The anatomy of a DQG certificate for CHS₂, (11e, 10o)

The model geometry is planar C2v, with these bond lengths in Å: each C–S 1.66; C–H 1.10. Angle: S1–C–S2 113°. H is the Coulomb Hamiltonian of 11 electrons in the 10 natural orbitals of a ²B₂ CASSCF/def2-SVP solution, with 14 inner orbitals (6 a₁, 2 a₂, 1 b₁, 5 b₂) kept full. This finite model is defined by its integrals in double precision, and its lower bounds say nothing about the continuum.

Orbitals (C2v labels; main atomic weights):
1 (a₁): nonbonding; S 3p 92%
2 (a₁): σ(C–H); C 2s 41%, H 1s 30%
3 (a₁): σ(C–S, C–H); C 2p 44%, S 3p 35%
4 (b₂): σ(C–S); S 3p 52%, C 2p 46%
5 (b₁): π(C–S); S 3p 60%, C 2p 39%
6 (b₂): nonbonding; S 3p 99%
7 (b₁): π*(C–S); C 2p 59%, S 3p 38%
8 (a₁): σ*(C–S); S 3p 46%, C 2s 30%
9 (b₂): σ*(C–S); C 2p 42%, S 3p 41%
10 (a₁): σ*(C–H); H 1s 55%, C 2p 26%

The determinant Φ with occupations |2222210000⟩ and unpaired spins up lies at −833.1536 hartree. E is H's lowest doublet eigenvalue, in millihartree (mEh) from there, and −E will be called the correlation energy. Which spin and symmetry blocks of the D, Q and G conditions carry the lower bound, and which squares hold its slack?

Energy bounds are rounded outwards (lower ones down, upper ones up). The gaps and percentages that follow come from the printed numbers, except the channels' shares in Φ and Ψ, which are rounded to add up to 100%.

⟨H⟩ is linear in the one- and two-electron density matrices (the moments), so its minimum under conditions that every state obeys is a lower bound, here certified in interval arithmetic. The minimizing moments are called the optimum. With annihilators a, occupations n = a†a and their total N, ⟨B†B⟩ ≥ 0 for any linear combination B of monomials aa (D), a†a† (Q) or a†a (G). For aaa (T1) or a†aa (T2), the three-electron terms cancel in ⟨B†B + BB†⟩ ≥ 0. T2′ is ⟨B†B + CC†⟩ ≥ 0, where C is of type a†aa and B adds single annihilators to it. The moments are averaged over the doublet (Φ's and Ψ's below, too), and obey the sum rules ⟨S²⟩ = 3/4 and ⟨X(N − 11)⟩ = 0 for X = 1 or a†a. So the 11 electrons form 35/2 singlet and 75/2 triplet pairs, and the 9 holes 12 and 24. The singlet operators are P(p,q) = (a_p↑a_q↓ + a_q↑a_p↓)/√2, P(p,p) = a_p↑a_p↓ and C(p,q) = (a†_p↑a_q↑ + a†_p↓a_q↓)/√2, and the triplets are represented by R(p,q) = a_p↑a_q↑ and M(p,q) = a†_p↑a_q↓. Each condition thus splits into a singlet and a triplet channel, which are matrices with a row for each operator.

Full CI (7,028 ²B₂ functions) gives a state Ψ with the leading weights |2222210000⟩ 0.933, |2222012000⟩ 0.0088, |2221111010⟩ 0.0074, |1221220100⟩ 0.0057, |2212111100⟩ 0.0051, |2211210110⟩ 0.0037 and occupations 1.985, 1.978, 1.973, 1.968, 1.962, 1.010, 0.041, 0.032, 0.028, 0.023. Ψ proves E ≤ −104.084 and is numerically exact, so a lower bound's gap to that is its own slack. DQG gives E ≥ −131.7 in 0.8 s, a gap of 27.616 mEh, or 27% of the correlation energy.

The multipliers found write H − L = Σ w B†B, with L the bound and w ≥ 0 in mEh, up to the sum rules and the spin average. So in Φ the squares add up to −L = 131.7 mEh. These are the largest, with the leading terms of each normalized B (all such details are uncertified).
block | terms of B that annihilate Φ | its other terms | w | ⟨B†B⟩ in Φ | product
G singlet A₁ | 0.50 C(4,9) + 0.41 C(3,8) − 0.35 C(5,7) + … | −0.19 C(2,2) + 0.18 C(6,6) − 0.14 C(7,5) + 0.14 C(1,1) + 0.11 C(9,4) + … | 1306 | 0.050 | 65.3
G singlet B₂ | 0.49 C(4,8) + 0.41 C(8,9) − 0.34 C(1,6) + … | −0.12 C(6,1) + 0.05 C(8,4) + 0.05 C(6,2) − 0.04 C(8,6) − 0.03 C(9,1) + … | 881 | 0.014 | 12.3
G triplet A₁ | 0.39 M(4,9) + 0.37 M(8,8) + 0.33 M(9,9) + … | 0.05 M(7,5) − 0.05 M(9,4) + 0.05 M(10,2) + 0.04 M(10,3) − 0.04 M(8,3) + … | 567 | 0.011 | 6.24
Q singlet A₁ | 0.57 P†(2,2) + 0.46 P†(4,4) + 0.40 P†(3,3) + … | 0.08 P†(7,7) + 0.08 P†(9,9) + 0.06 P†(10,10) + 0.05 P†(8,8) + 0.02 P†(6,9) + … | 259 | 0.020 | 5.18
That is 68% of the sum.

In Ψ they add up to the gap, and the bound would be exact if every B annihilated Ψ. These are the largest there.
block | terms of B that annihilate Φ | its other terms | w | ⟨B†B⟩ in Ψ | product
G singlet B₂ | 0.49 C(4,8) + 0.41 C(8,9) − 0.34 C(1,6) + … | −0.12 C(6,1) + 0.05 C(8,4) + 0.05 C(6,2) − 0.04 C(8,6) − 0.03 C(9,1) + … | 881 | 0.0025 | 2.20
G singlet A₁ | 0.50 C(4,9) + 0.41 C(3,8) − 0.35 C(5,7) + … | −0.19 C(2,2) + 0.18 C(6,6) − 0.14 C(7,5) + 0.14 C(1,1) + 0.11 C(9,4) + … | 1306 | 0.0011 | 1.44
G singlet B₁ | 0.60 C(2,7) + 0.40 C(5,8) − 0.33 C(3,7) + … | 0.07 C(7,2) + 0.03 C(8,5) + 0.02 C(10,5) − 0.02 C(7,3) + 0.02 C(7,1) | 366 | 0.0037 | 1.35
G singlet B₂ | 0.52 C(2,9) − 0.46 C(4,8) − 0.34 C(3,9) + … | 0.08 C(6,1) + 0.04 C(9,2) − 0.03 C(6,2) + 0.02 C(9,1) − 0.02 C(10,4) + … | 431 | 0.0026 | 1.12
That is 22% of the sum.

Each channel's share of those two sums, over all its squares before rounding, and the bound without it:
channel | rows | in Φ | in Ψ | E ≥ without it | factor on the gap
D singlet | 55 | 6% | 6% | −135.4 | ×1.13
D triplet | 45 | < 1% | 4% | −132.4 | ×1.03
Q singlet | 55 | 8% | 11% | −163.9 | ×2.17
Q triplet | 45 | < 1% | 5% | −133.3 | ×1.06
G singlet | 100 | 73% | 54% | −982 | ×31.8
G triplet | 100 | 13% | 20% | −147.7 | ×1.58

Without the G singlet, the optimum violates G, for example on orbitals 4 [σ(C–S)], 5 [π(C–S)], 7 [π*(C–S)] and 9 [σ*(C–S)]. Take B₁ = a†₇↑a₅↑, B₂ = a†₄↑a₉↑ and B₃ = a†₄↓a₉↓.
rounded mean of | Ψ | optimum
B₁†B₁ = n₅↑(1−n₇↑) = n₅↑ − n₅↑n₇↑ | 0.978 | 0.782
B₂†B₂ = (1−n₄↑)n₉↑ = n₉↑ − n₄↑n₉↑ | 0.010 | 0.144
B₃†B₃ = (1−n₄↓)n₉↓ = n₉↓ − n₄↓n₉↓ | 0.010 | 0.144
B₁†B₂ = a†₅↑a₇↑a†₄↑a₉↑ = −a†₄↑a†₅↑a₉↑a₇↑ | 0.037 | 0.358
B₁†B₃ = a†₅↑a₇↑a†₄↓a₉↓ = −a†₄↓a†₅↑a₉↓a₇↑ | 0.049 | 0.352
B₂†B₃ = a†₉↑a₄↑a†₄↓a₉↓ = −a†₄↓a†₉↑a₉↓a₄↑ | 0.006 | −0.009
For B = B₁ − B₂ − B₃, the last column gives ⟨B†B⟩ = 0.782 + 0.144 + 0.144 − 2×0.358 − 2×0.352 − 2×0.009 = −0.368, against 0.838 in Ψ.

Without the Q singlet, the optimum violates Q, for example on orbitals 1, 6 [nonbonding]. Take B₁ = a†₁↑a†₁↓ and B₂ = a†₆↑a†₆↓.
rounded mean of | Ψ | optimum
B₁†B₁ = (1−n₁↑)(1−n₁↓) = 1 − n₁↑ − n₁↓ + n₁↑n₁↓ | 0.001 | −0.004
B₂†B₂ = (1−n₆↑)(1−n₆↓) = 1 − n₆↑ − n₆↓ + n₆↑n₆↓ | 0.001 | −0.017
B₁†B₂ = a₁↓a₁↑a†₆↑a†₆↓ = a†₆↑a†₆↓a₁↓a₁↑ | 0.000 | −0.175
The last column's −0.017 for B₂ is already impossible, and the cross term makes it worse. For B = B₁ + B₂, ⟨B†B⟩ = −0.004 − 0.017 − 2×0.175 = −0.371, against 0.002 in Ψ.

Without the G triplet, the optimum violates G, for example on orbitals 4 [σ(C–S)] and 9 [σ*(C–S)]. Take B₁ = a†₄↑a₄↓ and B₂ = a†₉↑a₉↓.
rounded mean of | Ψ | optimum
B₁†B₁ = (1−n₄↑)n₄↓ = n₄↓ − n₄↑n₄↓ | 0.011 | 0.007
B₂†B₂ = (1−n₉↑)n₉↓ = n₉↓ − n₉↑n₉↓ | 0.010 | 0.001
B₁†B₂ = a†₄↓a₄↑a†₉↑a₉↓ = a†₄↓a†₉↑a₉↓a₄↑ | −0.006 | −0.010
In the last column the cross term's size exceeds the Cauchy–Schwarz limit √(0.007×0.001) = 0.003. For B = B₁ + B₂, ⟨B†B⟩ = 0.007 + 0.001 − 2×0.010 = −0.012, against 0.009 in Ψ.

Without the D singlet, the optimum violates D, for example on orbitals 5 [π(C–S)], 7 [π*(C–S)] and 9 [σ*(C–S)]. Take B₁ = a₅↓a₅↑, B₂ = a₇↓a₇↑ and B₃ = a₉↓a₉↑.
rounded mean of | Ψ | optimum
B₁†B₁ = n₅↑n₅↓ | 0.972 | 0.969
B₂†B₂ = n₇↑n₇↓ | 0.011 | 0.010
B₃†B₃ = n₉↑n₉↓ | 0.004 | 0.005
B₁†B₂ = a†₅↑a†₅↓a₇↓a₇↑ | −0.095 | −0.107
B₁†B₃ = a†₅↑a†₅↓a₉↓a₉↑ | −0.007 | −0.040
B₂†B₃ = a†₇↑a†₇↓a₉↓a₉↑ | 0.002 | −0.003
For B = B₁ + 5B₂ + 4B₃, the last column gives ⟨B†B⟩ = 0.969 + 25×0.010 + 16×0.005 − 10×0.107 − 8×0.040 − 40×0.003 = −0.211, against 0.385 in Ψ.

Without the Q triplet, the optimum violates Q, for example on orbitals 1, 6 [nonbonding]. For B = a†₁↑a†₆↑, B†B = (1−n₁↑)(1−n₆↑) = 1 − n₁↑ − n₆↑ + n₁↑n₆↑ has the mean 0.001 in Ψ, but −0.004 in that optimum.

Dropping a single symmetry block of G gives these lower bounds, and factors on the gap.
symmetry | rows | singlet | triplet
A₁ | 38 | −914 (×29.3) | −145.4 (×1.50)
A₂ | 12 | −133.8 (×1.08) | −131.9 (×1.01)
B₁ | 20 | −138.0 (×1.23) | −132.4 (×1.03)
B₂ | 30 | −210.8 (×3.86) | −134.2 (×1.09)

Adding three-index channels to DQG, one at a time:
added | rows | E ≥ | gap closed | seconds
T1 doublet | 330 | −117.48 | 51% | 1.1
T1 quartet | 120 | −127.1 | 17% | 0.6
T2′ doublet | 1010 | −105.257 | 96% | 11
T2′ quartet | 450 | −118.26 | 49% | 2.0
all four | 1910 | −105.253 | 96% | 13